Quantum free energy of a tilted Mexican hat at T = 1

With ħ and Boltzmann's constant 1, H = (p_x² + p_y²)/2 + V on the whole plane, and V = −2x² + 2x − 2y² + (1/2)(x² + y²)². Bound F = −T ln Z, where Z = tr e^(−H/T).

Bounds are rounded outwards (lower ones down, upper ones up), and the gaps between them come from the printed numbers, unless stated otherwise.

Expanded, V = (1/2)x⁴ + x²y² + (1/2)y⁴ − 2x² − 2y² + 2x.

Take a Gaussian state centred at (−13/10, 0) with covariances [1/5, 0; 0, 1/2] in position and [8/5, 0; 0, 6/5] in momentum. By Wick, ⟨x⁴⟩ ≈ 5.0041, ⟨x²y²⟩ ≈ 0.9450, ⟨y⁴⟩ ≈ 0.7500, ⟨x²⟩ ≈ 1.8900 and ⟨y²⟩ ≈ 0.5000, so ⟨H⟩ ≈ 1.40000 + 2.50205 + 0.94500 + 0.37500 − 3.78000 − 1.00000 − 2.60000 ≈ −2.15795. The covariances' product has eigenvalues (n + ½)² = 8/25, 3/5, and those Bose occupations give the entropy S = Σ[(n + 1)ln(n + 1) − n ln n] ≈ 0.91081. Any state has ⟨H⟩ − TS ≥ F (Gibbs–Bogoliubov), so F ≤ −3.0687.

Oscillator states |n,m⟩ of frequencies 3 and 5/3 about (−4/3, 0) have ⟨H⟩ ≈ 0.0833333n² + 0.2nm + 0.27m² + 2.79444n + 1.07m − 2.75975, whose lowest values are −2.760, −1.420, 0.118, 0.460, 1.658, 2.880. By Peierls's inequality their Boltzmann factors sum to at most Z, so all those with n, m ≤ 17 together give F ≤ −3.0809.

From below, V = (4/5)x² + (4/5)y² + 2x − 98/25 + P with P = (1/2)(x² + y² − 14/5)² ≥ 0. Dropping P lowers every level, and leaves a harmonic well with floor −517/100 at (−5/4, 0) and ω² = 8/5, 8/5. The floor plus Σ T ln(2 sinh(ω/2T)), about −5.1700 + 0.3008 + 0.3008, gives F ≥ −4.5684.

Golden–Thompson, tr e^(A+B) ≤ tr e^A e^B, puts F above its classical value: Z ≤ (T/2π) ∫e^(−V/T). The first factor is 0.15915, and interval arithmetic puts the integral at most 274.03, so F ≥ −3.7754.

Jensen's inequality for paths about their centroid (Feynman–Hibbs) smears V with variance 1/(12T) = 1/12 into (1/2)x⁴ + x²y² + (1/2)y⁴ − (5/3)x² − (5/3)y² + 2x − 11/36. The same formula then bounds Z from below, with an integral of at least 167.22, so F ≤ −3.2814.

Another split, picked for its gap in a larger basis, is V = 4x² + 4y² + 2x − 18 + P with P = (1/2)(x² + y² − 6)². Now keep P, and let Π project on the harmonic well's states of few quanta. The levels of ΠHΠ bound F from above. Replacing P by the smaller PΠ(ΠPΠ)⁻¹ΠP (Bazley–Fox) bounds it from below, and changes only finitely many harmonic levels, so the rest sum exactly. Gaps are relative to the estimated mean energy above V's minimum, Δ ≈ 2.93.
quanta | states | F ≥ | F ≤ | gap/Δ | time
1 | 3 | −11.016 | −0.690 | 352% | <0.01 s
2 | 6 | −8.614 | −1.733 | 235% | <0.01 s
4 | 15 | −4.466 | −2.915 | 53% | <0.01 s
6 | 28 | −3.360 | −3.284 | 2.6% | 0.01 s
8 | 45 | −3.3231 | −3.3198 | 0.11% | 0.02 s
12 | 91 | −3.322428 | −3.322376 | 0.0018% | 0.03 s
16 | 153 | −3.3224197 | −3.3224186 | 3.8×10⁻⁵% | 0.07 s
22 | 276 | −3.3224196 | −3.3224195 | 3.4×10⁻⁶% | 0.2 s
With 45 states the first levels lie in [−2.866, −2.863], [−1.680, −1.677], [−0.787, −0.782], [0.175, 0.181], [0.314, 0.322], [0.916, 0.923]. With the first split, 45 states would leave an unrounded gap of 0.84% of Δ. That split's harmonic bound beats the first row's lower bound.

These are the bounds on F over a range of temperatures, with each simple method's parameters chosen anew.
T | harmonic: F ≥ | classical: F ≥ | 276 states | Gaussian: F ≤ | Peierls: F ≤ | Hibbs: F ≤
2 | −6.804 | −5.390 | [−5.146, −5.145] | −4.491 | −4.565 | −5.138
1 | −4.569 | −3.776 | [−3.323, −3.322] | −3.068 | −3.080 | −3.281
1/2 | −3.981 | −3.699 | [−2.919, −2.918] | −2.804 | −2.804 | −2.726
1/4 | −3.894 | −4.022 | [−2.868, −2.867] | −2.779 | −2.780 | −2.209